Ising model on the flattened diamond lattice, with J₁, J₂ and J₃

The infinite flattened diamond lattice has sites (0,0,0), (1,1,1), repeated with periods (0,0,4), (2,0,2) and (0,2,2), with metric R² = 7x² + 7y² + z². Each site has a spin σ = ±1, and H = Σ J σᵢσⱼ, counting each pair once, with couplings labelled by symmetry class.

class | R² | example | pairs per site
1 | 15 | (0,0,0) to (1,1,1) | 2
2 | 16 | (0,0,0) to (0,0,4) | 1
3 | 23 | (0,0,0) to (−1,1,3) | 2

Bound the ground-state energy per site, E₀, for (J₁, J₂, J₃) = (−4, 4, −1), (2, 1, −1), (−1, −1, 1) and (1, −1, −1).

With spatial averages C = ⟨σᵢσⱼ⟩, the energy per site is E = 2J₁C₁ + J₂C₂ + 2J₃C₃. An inequality that holds in every state of a small cluster can be averaged over all the cluster's symmetry images. That makes it a linear constraint on these moments in any configuration, periodic or not. Below, a, b, c, … are the values on a cluster's sites, in order, and brackets give the classes of their pairs. Each step adds a constraint that the last optimum violates, and minimizes E again. The steps were picked from a wider search, with the final certificate known.

For (−4, 4, −1), E = −8C₁ + 4C₂ − 2C₃. Term by term, E ≥ −14 at the moments (C₁, C₂, C₃) = (1, −1, 1).
On the triangle a (0,0,0), b (1,1,1), c (0,0,4) [ab in class 1; ac in 2; bc in 3], ⟨(a−b+c)²⟩ = 3 − 2C₁ + 2C₂ − 2C₃ ≥ 1, as the sum is odd, so L₁ = 1 − C₁ + C₂ − C₃ ≥ 0. It was −2 at the last optimum; now linear programming gives E ≥ −10 at (1, −1, −1).
On the tetrahedron a (2,0,2), b (1,1,1), c (0,0,0), d (1,−1,−1) [ab, bc, cd in 1; da in 3], one of a = b, b = c, c = d, d ≠ a must fail. Their failure rates obey 3(1 − C₁)/2 + (1 + C₃)/2 ≥ 1, or L₂ = 2 − 3C₁ + C₃ ≥ 0. It was −2; now E ≥ −7 at (1/2, −1, −1/2).
The certificate is E + 7 = (7/2)L₁ + (3/2)L₂ + (1/2)(1 + C₂), in which no term is negative. From above, a search of periodic cells suggests σ = −1 only where x + y − z ≡ 0, 1 mod 8 (4-site cell). Per cell 2 of 8, 4 of 4 and 6 of 8 pairs are antiparallel, which matches the optimum, so E₀ = −7.
Relative to the ordering energy (a uniformly random configuration’s energy minus this one’s), 7, the gap went 100%, 43%, 0, and dropping one constraint reopens it to 100% (L₁) or 43% (L₂). For general couplings the multipliers are (−J₁ − 3J₃)/2 on L₁, (J₃ − J₁)/2 on L₂ and (J₁ + 2J₂ + 3J₃)/2 on (1 + C₂). Varying J₂ alone, the proof holds for J₂ ≥ 7/2. Below 7/2 the structure is beaten by σ = +1 everywhere, with moments (1, 1, 1).

For (2, 1, −1), E = 4C₁ + C₂ − 2C₃. With L₁ and L₂, E ≥ −7 at (−1, −1, 1).
On the tetrahedron a (2,0,2), b (1,−1,−1), c (0,0,0), d (1,1,1) [bc, cd, da in 1; ab in 3], one of a = b, b ≠ c, c ≠ d, d ≠ a must fail. Their failure rates obey (1 − C₃)/2 + 3(1 + C₁)/2 ≥ 1, or L₃ = 2 + 3C₁ − C₃ ≥ 0. It was −2; now E ≥ −4 at (−1/2, −1, 1/2).
The certificate is E + 4 = (1/2)L₁ + (3/2)L₃ + (1/2)(1 + C₂). Take σ = −1 only where x + y − z ≡ 0, 5 mod 8 (4-site cell). Per cell 6 of 8, 4 of 4 and 2 of 8 pairs are antiparallel, which matches the optimum, so E₀ = −4.
Relative to the ordering energy, 4, the gap went 75%, 0, and dropping one constraint reopens it to 8.3% (L₁) or 75% (L₃). The simpler choice of σ = −1 only where x ≡ 1 mod 2 (2-site cell) has moments (−1, 1, −1), so the certificate's nonzero terms are L₁ = 4 and 1 + C₂ = 2, and it lies (1/2)·4 + (1/2)·2 = 3 above the lower bound.

For (−1, −1, 1), E = −2C₁ − C₂ + 2C₃. With L₁ to L₃, E ≥ −11/3 at (1/3, 1, −1).
On the sites of L₁, (b+c−a)² ≥ 1 gives L₄ = 1 − C₁ − C₂ + C₃ ≥ 0. It was −4/3; now E ≥ −7/3 at (1/3, −1/3, −1).
The certificate is E + 7/3 = (1/3)L₂ + L₄ + (2/3)(1 + C₃). Take σ = −1 only where z ≡ 0, 1, 2 mod 6 (6-site cell). Per cell 4 of 12, 4 of 6 and 12 of 12 pairs are antiparallel, which matches the optimum, so E₀ = −7/3.
Relative to the ordering energy, 7/3, the gap went 57%, 0, and dropping one constraint reopens it to 29% (L₂) or 57% (L₄). For general couplings the multipliers are (J₂ − 2J₁)/3 on L₂, −J₂ on L₄ and (2J₁ + 2J₂ + 6J₃)/3 on (1 + C₃). Varying J₃ alone, the proof holds for J₃ ≥ 2/3. Below 2/3 the structure is beaten by σ = +1 everywhere, with moments (1, 1, 1).

For (1, −1, −1), E = 2C₁ − C₂ − 2C₃. With L₁ to L₄, E ≥ −11/3 at (−1/3, 1, 1).
On the sites of L₁, (a+b−c)² ≥ 1 gives L₅ = 1 + C₁ − C₂ − C₃ ≥ 0. It was −4/3; now E ≥ −7/3 at (−1/3, −1/3, 1).
The certificate is E + 7/3 = (1/3)L₃ + L₅ + (2/3)(1 − C₃). Take σ = +1 only where z ≡ 0 mod 3 (6-site cell). Per cell 8 of 12, 4 of 6 and 0 of 12 pairs are antiparallel, which matches the optimum, so E₀ = −7/3.
Relative to the ordering energy, 7/3, the gap went 57%, 0, and dropping one constraint reopens it to 29% (L₃) or 57% (L₅). As C₂ = −1/3 + (1/3)L₃ − L₅ + (2/3)(1 − C₃), any configuration within ε of E₀ has −1/3 − ε ≤ C₂ ≤ −1/3 + ε.

The searches whose results were kept took 0.01 s, with candidate clusters and inequalities already listed.